Relaxation rate of a kinetically constrained spin chain

In equilibrium the sites of an infinite chain independently hold 0 or 1, with probabilities 2/5 and 3/5. Site i is redrawn at rate 1 in the surroundings 0·01, 0·11, 1·11 (the dot is site i), and is frozen otherwise. Bound the generator's gap Δ.

All bounds are rounded outwards (lower ones down, upper ones up). The percentage after “at least” comes from the printed bounds, and is rounded down.

Minus the generator is H = Σhᵢ, where hᵢ = g(1 − average over site i), and the rate g depends on the context, which is written with a dot for that site. A site with 11 on its right is always mobile, so that string can spread to free any site, and only constants are invariant.

On 2 free sites (in parentheses) between fixed ones, the nonzero blocks of H are
0(00,01)01 (and 4 more with this spectrum): [[3,−3], [−2,2]]/5, eigenvalues 0, 1
0(00,01,10,11)11: [[6,−3,−3,0], [−2,5,0,−3], [−2,0,5,−3], [0,−2,−2,4]]/5, eigenvalues 0, 1 (×2), 2
1(00,01,10,11)11: [[3,−3,0,0], [−2,5,0,−3], [0,0,3,−3], [0,−2,−2,4]]/5, characteristic polynomial x(x − 1)(5x² − 10x + 3), eigenvalues 0, (5 − √10)/5, 1, (5 + √10)/5

On 3 free sites, the slowest blocks of H are
0(000,001,100,101)01 (and 1 more with this spectrum): [[3,−3,0,0], [−2,5,0,−3], [0,0,3,−3], [0,−2,−2,4]]/5, characteristic polynomial x(x − 1)(5x² − 10x + 3), eigenvalues 0, (5 − √10)/5, 1, (5 + √10)/5
0(000,001,010,011,100,101,110,111)11: [[6,−3,−3,0,0,0,0,0], [−2,8,0,−3,0,−3,0,0], [−2,0,5,−3,0,0,0,0], [0,−2,−2,7,0,0,0,−3], [0,0,0,0,3,−3,0,0], [0,−2,0,0,−2,7,0,−3], [0,0,0,0,0,0,3,−3], [0,0,0,−2,0,−2,−2,6]]/5, characteristic polynomial x(x − 1)(5x² − 10x + 3)(125x⁴ − 750x³ + 1525x² − 1200x + 282), eigenvalues 0, (5 − √10)/5, 0.404, 1, 1.19, …
1(000,001,010,011,100,101,110,111)11: [[6,−3,−3,0,0,0,0,0], [−2,5,0,−3,0,0,0,0], [−2,0,5,−3,0,0,0,0], [0,−2,−2,7,0,0,0,−3], [0,0,0,0,3,−3,0,0], [0,0,0,0,−2,5,0,−3], [0,0,0,0,0,0,3,−3], [0,0,0,−2,0,−2,−2,6]]/5, characteristic polynomial x(5x − 1)(5x − 2)(x − 1)²(5x − 9)(5x² − 18x + 15), eigenvalues 0, 1/5, 2/5, 1 (×2), (9 − √6)/5, …

Upper bounds. A test function Σₓe^(ikx)uₓ gives Δ ≤ f/S, its Dirichlet form over its variance, per site. Below, [w] is 1 where the string w occurs and 0 elsewhere. For u = [110] at k = π/2, f sums probability × rate × |change|² over one direction of each move that contributes: 11(1→0)11 243/3125 × 2/5 × 1. S is the Fourier sum of the covariances at all distances, and both come from unrounded values. The best few distinct bounds from each length of string, with k the best multiple of π/2 or π/3 for each u:
u | mean | covariance at distance 0, 1, … | k | S | f | Δ ≤
[0] | 2/5 | 6/25 | 0 | 6/25 | 342/3125 | 57/125
[00] | 4/25 | 84/625, 24/625 | 0 | 132/625 | 396/3125 | 3/5
[10] | 6/25 | 114/625, −36/625 | π | 186/625 | 234/3125 | 39/155
[100] | 12/125 | 0.0868, −144/15625, −144/15625 | π/2 | 1644/15625 | 108/3125 | 45/137
[110] | 18/125 | 0.123, −324/15625, −324/15625 | π/2 | 2574/15625 | 486/15625 | 27/143
[0100] | 24/625 | 0.0369, −0.00147, −0.00147, 0.00221 | 2π/3 | 17304/390625 | 216/15625 | 225/721
[10010] | 72/3125 | 0.0225, −0.000531, −0.000531, 0.00168, … | 2π/3 | 10728/390625 | 4104/390625 | 57/149
[100100] | 144/15625 | 0.00913, −0.0000849, −0.0000849, 0.000800, … | 2π/3 | 0.0111 | 0.00332 | 0.300
Optimizing u on 2, 3, 7, 9 sites (2, 4, 64, 256 parameters, 0.3 s) gives Δ ≤ 0.226, 0.136, 0.0553, 0.0433 at k = π.

Lower bounds. Let εₘ be the least nonzero level of m consecutive terms with the worst fixed boundary. Terms more than 2 apart commute, so their products are ≥ 0, and ‖h‖ ≤ 1. Squaring the block and adding its translates, as Knabe did, then gives Δ ≥ (mεₘ − 2²)/(m − 2), which no length below makes positive. More flexibly, a semidefinite program makes Σᵢⱼhᵢhⱼ/(m − |i − j|) − γΣhᵢ/m + Y⊗1 − 1⊗Y ≥ 0 on the block, where Y acts on the excited states of m − 1 terms, within each class of strings that they connect. Over all translates Y cancels and only distant products are missing, so H² ≥ γH and Δ ≥ γ.
m | largest matrix | εₘ ≥ | that boundary | unknowns in Y | γ | seconds
3 | 8 | 1/5 | 1…11 | 17 | fails (≈ −0.51) | 0.03
4 | 16 | 0.1261 | 1…11 | 83 | fails (≈ −0.26) | 0.03
5 | 32 | 0.0926 | 1…11 | 354 | fails (≈ −0.060) | 0.1
6 | 64 | 0.0729 | 1…11 | 1472 | fails (≈ −0.027) | 1
7 | 128 | 0.0602 | 1…11 | 5966 | fails (≈ −0.0091) | 40
8 | 256 | 0.0518 | 1…11 | – | not run | 0.1
9 | 512 | 0.0457 | 1…11 | – | not run | 0.5

So Δ ≤ 0.0433, and none of these lower bounds is positive. The level ε₉ exceeds Δ by at least 5.5%.